The hyperfine ground state of a colour centre with 18 nuclei

A spin 1, S₁, has H = Σ A S₁·I (model values, MHz) with 3 × ¹³C (I = 1/2, A = 40), 2 × ¹³C (I = 1/2, A = 24), 3 × ¹³C (I = 1/2, A = 4), 3 × ¹³C (I = 1/2, A = 3), 3 × ¹³C (I = 1/2, A = 1), 3 × ¹³C (I = 1/2, A = −10) and 1 × ²⁹Si (I = 1/2, A = −60). Bound the lowest energy E₀.

Bounds are rounded outwards (lower ones down, upper ones up), term by term in the sums for δ. Errors come from the printed bounds.

E₀ is at least the sum of the minima of H's parts, and for spins a ≤ b a dot product lies between −a(b+1) and ab. Nucleus by nucleus, E₀ ≥ −3×40×(1/2)×(1 + 1) − 2×24×(1/2)×(1 + 1) − 3×4×(1/2)×(1 + 1) − 3×3×(1/2)×(1 + 1) − 3×1×(1/2)×(1 + 1) − 3×10×1×(1/2) − 60×1×(1/2) = −237.

Call the groups' total spins S₂ to S₈. A star of bonds has no sign problem, so by Perron–Frobenius the ground state has each at its largest size, K = 3×1/2 = 3/2 for S₂, 2×1/2 = 1 for S₃, 3×1/2 = 3/2 for S₄, 3×1/2 = 3/2 for S₅, 3×1/2 = 3/2 for S₆, 3×1/2 = 3/2 for S₇ and 1/2 for S₈. Lieb–Mattis gives its total spin, S = |3/2 + 1 + 3/2 + 3/2 + 3/2 − 3/2 − 1/2 − 1| = 4. The collinear state gives E₀ ≤ −1×(40×3/2 + 24×1 + 4×3/2 + 3×3/2 + 1×3/2 + 10×3/2 + 60×1/2) = −141, and group by group E₀ ≥ −40×1×(3/2 + 1) − 24×1×(1 + 1) − 4×1×(3/2 + 1) − 3×1×(3/2 + 1) − 1×1×(3/2 + 1) − 10×1×(3/2) − 60×1×(1/2) = −213.

Slice the couplings into nested layers, each with one coupling to a sum of spins S(…):
  16 S₁·S₂ ≥ −16×1×(3/2 + 1) = −40
  20 S₁·S(2,3) ≥ −20×1×(5/2 + 1) = −70
  S₁·S(2,3,4) ≥ −1×1×(4 + 1) = −5
  2 S₁·S(2,3,4,5) ≥ −2×1×(11/2 + 1) = −13
  S₁·S(2…6) ≥ −1×1×(7 + 1) = −8
  −10 S₁·S₇ ≥ −10×1×(3/2) = −15
  −60 S₁·S₈ ≥ −60×1×(1/2) = −30
So E₀ ≥ −181.

The negative couplings give at least −45, and the positive ones can be treated better. Split S₁ into 2 spins 1/2, and minimize each alone. For spin 1/2 and A > 0 the ground state has every group up and the central spin down, mixed with single flip-flops. Its energy is −ΣAK/2 − δ, where the secular equation reads δ = Σ A²K/(2ΣAK + 2δ − A). Here 2ΣAK = 192 and A²K = 40²×3/2 = 2400, 24²×1 = 576, 4²×3/2 = 24, 3²×3/2 = 13.5, 1²×3/2 = 1.5. The right side falls with δ, so upper and lower bounds alternate, starting from half the largest A:
  δ ≤ 20 gives δ ≥ 2400/192 + 576/208 + 24/228 + 13.5/229 + 1.5/231 ≥ 12.5 + 2.76 + 0.1 + 0.05 + 0.006 = 15.416
  δ ≥ 15.416 gives δ ≤ 2400/182.832 + 576/198.832 + 24/218.832 + 13.5/219.832 + 1.5/221.832 ≤ 13.13 + 2.9 + 0.11 + 0.07 + 0.007 = 16.217
  δ ≤ 16.217 gives δ ≥ 2400/184.434 + 576/200.434 + 24/220.434 + 13.5/221.434 + 1.5/223.434 ≥ 13.012 + 2.873 + 0.108 + 0.06 + 0.006 = 16.059
  δ ≥ 16.059 gives δ ≤ 2400/184.118 + 576/200.118 + 24/220.118 + 13.5/221.118 + 1.5/223.118 ≤ 13.036 + 2.879 + 0.11 + 0.062 + 0.007 = 16.094
So E₀ ≥ −45 − 2×(192/4 + 16.094) = −173.188.

From above, couple spins of sizes a and b to c (a ⊗ b → c), step by step. In a coupled state Sᵢ acts as gᵢS(X) (projection theorem), with g = 1 at first. Joining X to Y adds the energy G times the product S(X)·S(Y), where G = Σ A gᵢgⱼ over the bonds between them:
  Align S(1,7,8) to 3: g = 1/6 for spin 1/2, 1/3 for spin 1 and 1/2 for spin 3/2, inner bonds −10×1.5 − 60×0.5 = −45.
  Align S(2,3) to 5/2: g = 2/5 for spin 1 and 3/5 for spin 3/2.
  Align S(4,5) to 3: g = 1/2.
  S(1,7,8) with S(2,3), 3 ⊗ 5/2 → 1/2: product (0.75 − 12 − 8.75)/2 = −10, G = 40×(1/3)×(3/5) + 24×(1/3)×(2/5) = 11.2, energy −112; g scales by (12 − 10)/0.75 = 8/3 and −5/3.
  S(1,2,3,7,8) with S(4,5), 1/2 ⊗ 3 → 5/2: product (8.75 − 0.75 − 12)/2 = −2, G = 4×(1/2)×(8/9) + 3×(1/2)×(8/9) = 28/9, energy −56/9; g scales by (0.75 − 2)/8.75 = −1/7 and 8/7.
  S(1…5,7,8) with S₆, 5/2 ⊗ 3/2 → 4: product (20 − 8.75 − 3.75)/2 = 3.75, G = 1×(−8/63) = −8/63, energy −10/21.
So E₀ ≤ −45 − 112 − 56/9 − 10/21 = −10313/63, with S = 4.

Diagonalizing 988 states certifies −169.44 ≤ E₀ ≤ −169.43 MHz. Measured from the upper end, and relative to the 28.43 that it gains below the collinear state, the errors are 238% for nuclei, 153% for groups, 41% for layers, 13% for δ and 20% for the coupled state. At total Sᶻ = 4, ⟨Sᶻ⟩ ≈ −0.581 for S₁, 0.961 for S₂, 0.714 for S₃, 1.392 for S₄, 1.427 for S₅, 1.488 for S₆, −1.087 for S₇ and −0.314 for S₈.